Two-electron density-matrix bounds for quintet CrF₂, (10e, 9o)

The model geometry, chosen for the quintet, is linear, with these bond lengths in Å: each Cr–F 1.76. H is the Coulomb Hamiltonian of 10 electrons in the 9 natural orbitals of a ⁵Ag CASSCF/cc-pVDZ solution, with 16 inner orbitals (5 ag, 5 b₁u, 3 b₂u, 3 b₃u) kept full. This finite model is defined by its integrals in double precision, and its lower bounds say nothing about the continuum.

Orbitals (D2h labels; main atomic weights; outer means beyond the valence shells):
1 (b₂g), 2 (b₃g): π(Cr–F); F 2p 95%
3 (ag): σ(Cr–F); F 2p 85%, Cr 3d 10%
4 (b₂g), 5 (b₃g): Cr 3dπ
6 (ag), 7 (b₁g): Cr 3dδ
8 (ag): σ*(Cr–F); Cr 3d 49%, Cr 4s 15%, non-valence 25%
9 (ag): outer σ

The determinant Φ with occupations |222111100⟩ and unpaired spins up lies at −1242.3487 hartree. E is H's lowest quintet eigenvalue, in millihartree (mEh) from there, and −E will be called the correlation energy. How closely does each positivity condition bound E, and what does it forbid?

Energy bounds are rounded outwards (lower ones down, upper ones up). The gaps and percentages that follow come from the printed numbers, and are rounded down where marked ≥.

⟨H⟩ is linear in the one- and two-electron density matrices (the moments), so its minimum under conditions that every state obeys is a lower bound, here certified in interval arithmetic. The minimizing moments are called the optimum. With annihilators a, occupations n = a†a and their total N, ⟨B†B⟩ ≥ 0 for any linear combination B of monomials aa (D), a†a† (Q) or a†a (G). For aaa (T1) or a†aa (T2), the three-electron terms cancel in ⟨B†B + BB†⟩ ≥ 0. T2′ is ⟨B†B + CC†⟩ ≥ 0, where C is of type a†aa and B adds single annihilators to it. The moments are averaged over the quintet (Ψ's below, too), and obey the sum rules ⟨S²⟩ = 6 and ⟨X(N − 10)⟩ = 0 for X = 1 or a†a. So the 10 electrons form 12 singlet and 33 triplet pairs, and the 8 holes 7 and 21. The 498 distinct moments fill blocks of these sizes.
operators | Ag | B₁g | B₂g | B₃g
D, Q, spin 0 | 17 | 8 | 10 | 10
D, Q, spin 1 | 8 | 8 | 10 | 10
G, spin 0 | 25 | 16 | 20 | 20
G, spin 1 | 25 | 16 | 20 | 20
T1, spin 1/2 | 64 | 56 | 60 | 60
T1, spin 3/2 | 16 | 24 | 22 | 22
T2, spin 1/2 | 196 | 169 | 182 | 182
T2, spin 3/2 | 80 | 80 | 82 | 82

H couples Φ by V = 95 mEh to a function with occupations |220111120⟩ that lies Δ = 2163 above it, so those two alone reach about Δ/2 − √(V² + Δ²/4) = −4.2. Full CI (680 ⁵Ag functions) gives a state Ψ with the leading weights |222111100⟩ 0.996, |220111120⟩ 0.0018, |221111110⟩ 0.00095, |121211110⟩ 0.00056, |211121110⟩ 0.00056 and occupations 1.999, 1.999, 1.994, 1.001, 1.001, 1.000, 1.000, 0.006, 0.000. Ψ proves E ≤ −8.4407 and is numerically exact, so a lower bound's gap to that is its own slack. Among cheaper upper bounds, CISD (116 functions) gives −8.301, CISDT (400 functions) gives −8.4398 and CISDTQ (633 functions) gives −8.4407, with excitations counted by orbital occupations.

In the ladder, Pauli caps each spin orbital at one electron. An eigenvalue is the least value of a condition's mean square over B with coefficients of norm 1, and the last column has those below −10⁻⁵ of the next two conditions, at each optimum.
conditions | E ≥ | gap | gap over −E | seconds | eigenvalues
D | −6006 | 5997.5593 | 71055% | 0.1 | Q −3.8, G −14
D+Pauli | −5750 | 5741.5593 | 68022% | 0.1 | Q −1.0, G −6.0
DQ | −159.4 | 150.9593 | 1788% | 0.2 | G −1.0, T1 −0.50
DG | −12.88 | 4.4393 | 53% | 0.4 | Q −0.026, T1 −0.026
DQG | −10.94 | 2.4993 | 30% | 0.4 | T1 −0.0019, T2 −0.0029
DQG+T1 | −9.139 | 0.6983 | 8.3% | 1.0 | T2 −0.00049, T2′ −0.00066
DQG+T2 | −8.641 | 0.2003 | 2.4% | 5.9 | T2′ −0.00015
DQG+T1+T2 | −8.6386 | 0.1979 | 2.3% | 6.6 | T2′ −0.00014
DQG+T1+T2′ | −8.4872 | 0.0465 | 0.55% | 7.4 | –

D alone lets orbital 3 [σ(Cr–F)] hold 4.26 electrons, and Pauli closes 4.3% of the D gap.

The D+Pauli optimum violates Q, for example on orbital 3 [σ(Cr–F)]. For B = a†₃↑a†₃↓, B†B = (1−n₃↑)(1−n₃↓) = 1 − n₃↑ − n₃↓ + n₃↑n₃↓ has the mean 0.002 in Ψ, but −0.774 in that optimum. In all, Q closes 97% of the D+Pauli gap. Imposing this inequality alone gives E ≥ −5653, or 1.7% of the gain from Q.

The DQ optimum violates G, for example on orbitals 4, 5 [Cr 3dπ] and 6, 7 [Cr 3dδ]. Take B₁ = a†₄↑a₇↑ and B₂ = a†₅↑a₆↑.
rounded mean of | Ψ | DQ
B₁†B₁ = (1−n₄↑)n₇↑ = n₇↑ − n₄↑n₇↑ | 0.167 | 0.012
B₂†B₂ = (1−n₅↑)n₆↑ = n₆↑ − n₅↑n₆↑ | 0.167 | 0.012
B₁†B₂ = a†₇↑a₄↑a†₅↑a₆↑ = −a†₅↑a†₇↑a₆↑a₄↑ | 0.000 | −0.485
In the last column the cross term's size exceeds the Cauchy–Schwarz limit √(0.012×0.012) = 0.012. For B = B₁ + B₂, ⟨B†B⟩ = 0.012 + 0.012 − 2×0.485 = −0.946, against 0.334 in Ψ. In all, G closes 98% of the DQ gap. Imposing this 2×2 block alone gives E ≥ −145.0, or 9.7% of the gain from G. All of G on these 4 orbitals gives E ≥ −91.8, or 46% of that gain.

The DG optimum violates Q, for example on orbitals 1 [π(Cr–F)] and 4 [Cr 3dπ]. Take B₁ = a†₄↑a†₄↓ and B₂ = a†₁↑a†₁↓.
rounded mean of | Ψ | DG
B₁†B₁ = (1−n₄↑)(1−n₄↓) = 1 − n₄↑ − n₄↓ + n₄↑n₄↓ | 0.000 | 0.001
B₂†B₂ = (1−n₁↑)(1−n₁↓) = 1 − n₁↑ − n₁↓ + n₁↑n₁↓ | 0.000 | −0.001
B₁†B₂ = a₄↓a₄↑a†₁↑a†₁↓ = a†₁↑a†₁↓a₄↓a₄↑ | 0.000 | −0.017
The last column's −0.001 for B₂ is already impossible, and the cross term makes it worse. For B = B₁ + B₂, ⟨B†B⟩ = 0.001 − 0.001 − 2×0.017 = −0.034, against 0.000 in Ψ. In all, Q closes 44% of the DG gap. Imposing this 2×2 block alone gives E ≥ −12.58, or 15% of the gain from Q. All of Q on these 2 orbitals gives E ≥ −12.57, or 16% of that gain.

The DQG optimum violates T1, for example on orbitals 4 [Cr 3dπ] and 8 [σ*(Cr–F)]. For B = a₈↑a₄↓a₄↑ (braces are anticommutators), {B†, B} = n₄↑n₄↓n₈↑ + (1−n₄↑)(1−n₄↓)(1−n₈↑) = 1 − n₄↑ − n₄↓ − n₈↑ + n₄↑n₄↓ + n₄↑n₈↑ + n₄↓n₈↑ has the mean 0.0003 in Ψ, but −0.0006 in that optimum. In all, T1 closes 72% of the DQG gap. Imposing this inequality alone gains next to nothing. All of T1 on these 2 orbitals gains next to nothing.

The DQG optimum violates T2, for example on orbitals 3 [σ(Cr–F)], 6 [Cr 3dδ] and 8 [σ*(Cr–F)]. Take B₁ = a†₆↓a₈↑a₆↑ and B₂ = a†₈↓a₈↑a₃↑.
rounded mean of | Ψ | DQG
{B₁†, B₁} = n₆↑(1−n₆↓)n₈↑ + (1−n₆↑)n₆↓(1−n₈↑) = n₆↓ − n₆↑n₆↓ + n₆↑n₈↑ − n₆↓n₈↑ | 0.4999 | 0.5001
{B₂†, B₂} = n₃↑n₈↑(1−n₈↓) + (1−n₃↑)(1−n₈↑)n₈↓ | 0.0007 | −0.0002
{B₁†, B₂} = −[n₈↑ + (1−n₈↑)]a†₆↑a†₈↓a₆↓a₃↑ = −a†₆↑a†₈↓a₆↓a₃↑ | −0.0101 | −0.0186
The last column's −0.0002 for B₂ is already impossible, and the cross term makes it worse. For B = B₁ + 16B₂, ⟨B†B + BB†⟩ = 0.5001 − 256×0.0002 − 32×0.0186 = −0.1463, against 0.3559 in Ψ. In all, T2 closes 92% of the DQG gap. Imposing this 2×2 block alone gives E ≥ −10.75, or 8.3% of the gain from T2. All of T2 on these 3 orbitals gives E ≥ −10.55, or 17% of that gain.

The DQG+T1 optimum violates T2, for example on orbitals 4 [Cr 3dπ] and 9 [outer σ]. For B = a†₉↓a₉↑a₄↓, {B†, B} = n₄↓n₉↑(1−n₉↓) + (1−n₄↓)(1−n₉↑)n₉↓ = n₉↓ + n₄↓n₉↑ − n₄↓n₉↓ − n₉↑n₉↓ has the mean 0.00004 in Ψ, but −0.00006 in that optimum. In all, T2 closes 72% of the DQG+T1 gap. Imposing this inequality alone gives E ≥ −9.128, or 2.2% of the gain from T2. All of T2 on these 2 orbitals gives E ≥ −9.125, or 2.8% of that gain.

T2′ closes 77% of the DQG+T1+T2 gap. Its eigenvalue −0.00014 at that optimum belongs to B = 0.86 a₃↑ − 0.30 n₃↓a₃↑ − 0.19 n₈↓a₃↑ − 0.16 n₈↑a₃↑ − 0.11 n₄↑a₃↑ + …

The optima's moments, here and above, are uncertified. In this selection, n with no arrow counts both spins, and S is an orbital's spin.
rounded mean of | Ψ | DQG+T1+T2′ | DQG+T1 | DQG | DQ
n₁, n₂ | 1.999 | 1.999 | 1.999 | 1.999 | 1.981
n₃ | 1.994 | 1.994 | 1.994 | 1.993 | 1.981
n₄, n₅ | 1.001 | 1.001 | 1.000 | 1.000 | 1.007
n₆, n₇ | 1.000 | 1.000 | 1.000 | 1.000 | 1.003
n₈ | 0.006 | 0.006 | 0.006 | 0.008 | 0.019
n₉ | 0.000 | 0.000 | 0.001 | 0.001 | 0.019
a†₈↑a†₈↓a₃↓a₃↑ | −0.042 | −0.042 | −0.042 | −0.044 | −0.123
a†₉↑a†₉↓a₃↓a₃↑ | −0.012 | −0.012 | −0.014 | −0.016 | −0.055
a†₈↑a†₈↓a₁↓a₁↑ | −0.004 | −0.004 | −0.009 | −0.004 | −0.011
S₆·S₇ | 0.250 | 0.250 | 0.250 | 0.250 | 0.000
S₄·S₆ | 0.250 | 0.250 | 0.250 | 0.250 | 0.364

So −8.4872 ≤ E ≤ −8.4407. CISD provably holds at least 8.301/10.94 ≥ 75.8% of the correlation energy by DQG, and 8.301/8.4872 ≥ 97.8% by DQG+T1+T2′.